Cutting a 12-site piece of the triangular lattice into fragments: lower bounds in the attractive Hubbard model

The sites, with one orbital each, lie on a triangular grid:

   1               2
 3   4   5   6   7   8
       9  10  11
        12

The 19 nearest-neighbour bonds are 3–4–5–6–7–8, 9–10–11, 1–3, 1–4, 2–7, 2–8, 4–9, 5–9, 5–10, 6–10, 6–11, 7–11, 9–12 and 10–12. The Hamiltonian is H = −t Σ hᵢⱼ + U Σ nᵢ↑nᵢ↓, where hᵢⱼ = Σσ (c†ᵢσ cⱼσ + h.c.) hops along a bond. Here t = −1 and U = −6, so energies are in units of |t|.

We bound E₀, the lowest energy of this finite lattice model with 11 electrons, using interacting pieces of at most six sites.

Bounds are rounded outwards (lower ones down, upper ones up, after a tiny safety margin that can shift even round values). Gaps and percentages come from the printed numbers.

From above, the best determinant found gives −36.354 and a Lanczos vector of spin 1/2 over 731,808 determinants gives E₀ ≤ −38.098, with a hopping energy of −12.0. For a lower bound, put xᵢ = nᵢ − 1 and qᵢ = xᵢ²/2. Since Σxᵢ = −1, the on-site terms equal −6Σqᵢ + 3, and any multiple μ(Σxᵢ + 1) can be subtracted. If H is cut into pieces, E₀ is at least the sum of their lowest eigenvalues, each taken over all electron numbers N and spins S (Anderson's bound).

Start with the bonds. Each term is shared equally among those of the 19 pieces that contain it. Here μ = −1.2, which leaves a constant of 4.2. Like pieces share a row.

piece | how many | N, S | energy ≥
h₁₃ − 3(q₁ + q₃) + 0.6(x₁ + x₃) | 2 | 0, 0 | −4.201
h₁₄ − 3q₁ − 1.5q₄ + 0.6x₁ + 0.3x₄ | 5 | 2, 0 | −3.475
h₄₅ − 1.5(q₄ + q₅) + 0.3(x₄ + x₅) | 5 | 2, 0 | −2.887
h₅,₁₀ − 1.5q₅ − 1.2q₁₀ + 0.3x₅ + 0.24x₁₀ | 3 | 2, 0 | −2.788
h₆,₁₁ − 1.5q₆ − 2q₁₁ + 0.3x₆ + 0.4x₁₁ | 2 | 2, 0 | −3.064
h₁₀,₁₁ − 1.2q₁₀ − 2q₁₁ + 0.24x₁₀ + 0.4x₁₁ | 1 | 2, 0 | −2.967
h₁₀,₁₂ − 1.2q₁₀ − 3q₁₂ + 0.24x₁₀ + 0.6x₁₂ | 1 | 2, 0 | −3.384

So E₀ ≥ 4.2 − 2×4.201 − 5×3.475 − 5×2.887 − 3×2.788 − 2×3.064 − 2.967 − 3.384 = −56.855. The pieces' ground states disagree: ⟨q₁⟩ is 0.381 in {1, 4} but 0.500 in {1, 3} (the symmetry-averaged trial state has 0.427). Moving a little of a term to the piece where it contributes the higher energy raises the sum.

The next table tunes the shares, then adds a free-electron piece that spans the whole graph (its minimum is −Σ|one-electron levels|), and then lets overlapping pieces trade terms Sᵢ·Sⱼ, xᵢxⱼ and longer hops that cancel in the sum. Each entry has its own tuned μ. A piece that lies inside a larger one is dropped.

pieces | how many | sites in each | equal | tuned | free piece | trades | gap/hopping energy | seconds
bonds | 19 | 2 | −56.54 | −55.74 | −46.79 | −46.79 | 72% | 2.2
stars (a site and its neighbours) | 6 | 5–6 | −41.63 | −40.40 | −40.40 | −40.26 | 18% | 10
connected triples | 32 | 3 | −48.65 | −43.92 | −43.35 | −43.21 | 43% | 10
triangles | 8 | 3 | −44.82 | −43.99 | −43.35 | −43.34 | 44% | 1.8
connected sets of four | 54 | 4 | −47.42 | −41.55 | −41.55 | −41.39 | 27% | 89
fused triangles (joined in pairs where they share a bond) | 7 | 3–4 | −43.37 | −41.95 | −41.95 | −41.82 | 31% | 1.3

For the stars, the three steps remove 35%, 0% and 4% of the equal shares' gap.

Here is a whole certificate on the stars, with the shares from the column “tuned” rounded. Here μ = −0.35, which leaves a constant of 3.35. A piece's slack is its mean in the trial state less its bound.

piece | copies | N, S | energy ≥ | slack
h₁₃ + h₁₄ + h₃₄ + 0.4(h₄₅ + h₄₉) + 0.05h₅₉ − 6(q₁ + q₃) − 4.75q₄ − 0.1q₉ + 0.35(x₁ + x₃) + 0.3x₄ + 0.05x₅ | 1 | 6, 0 | −10.052 | 0.460
h₂₇ + h₂₈ + h₇₈ + 0.35(h₆₇ + h₇,₁₁) + 0.05h₆,₁₁ − 6(q₂ + q₈) + 0.05q₆ − 4.85q₇ − 0.15q₁₁ + 0.35(x₂ + x₈) + 0.3x₇ + 0.05x₁₁ | 1 | 6, 0 | −10.015 | 0.188
0.45h₄₅ + 0.25h₄₉ + 0.35h₅₆ + 0.4h₅₉ + 0.3h₅,₁₀ + 0.05h₆,₁₀ + 0.2h₉,₁₀ − 0.85q₄ − 4.2q₅ − 0.2q₆ − 1.2q₉ − 0.05q₁₀ + 0.05x₄ + 0.15x₅ + 0.1x₉ | 1 | 4, 0 | −4.093 | 0.416
0.15h₄₅ + 0.35h₄₉ + 0.3(h₅₉ + h₉,₁₀ + h₁₀,₁₂) + 0.1h₅,₁₀ + 0.55h₉,₁₂ − 0.4q₄ − 0.65q₅ − 3.6q₉ − 0.2q₁₀ − 2.55q₁₂ + 0.05(x₅ + x₁₀) + 0.15(x₉ + x₁₂) | 1 | 6, 0 | −4.598 | 0.302
0.4h₅₆ + 0.1h₅,₁₀ + 0.65(h₆₇ + h₇,₁₁ + h₁₀,₁₁) + 0.55h₆,₁₀ + 0.9h₆,₁₁ + 0.2q₅ − 5.2q₆ − 1.15q₇ − 0.8q₁₀ − 5.9q₁₁ + 0.25x₆ + 0.05(x₇ + x₁₀) + 0.3x₁₁ | 1 | 5, 1/2 | −8.017 | 0.586
0.25(h₅₆ + h₅₉) + 0.5(h₅,₁₀ + h₉,₁₀) + 0.4h₆,₁₀ + 0.05h₆,₁₁ + 0.45h₉,₁₂ + 0.35h₁₀,₁₁ + 0.7h₁₀,₁₂ − 1.35q₅ − 0.65q₆ − 1.1q₉ − 4.95q₁₀ + 0.05q₁₁ − 3.45q₁₂ + 0.1(x₅ + x₆ + x₉) + 0.25x₁₀ + 0.2x₁₂ | 1 | 6, 0 | −7.082 | 0.457

So E₀ ≥ 3.35 − 10.052 − 10.015 − 4.093 − 4.598 − 8.017 − 7.082 = −40.507. The slacks add up to 2.409, which is this certificate's gap, and 24% of that lies in the piece on {5, 6, 7, 10, 11}. The best entry in the table of all the cuts gives −40.26 ≤ E₀ ≤ −38.098.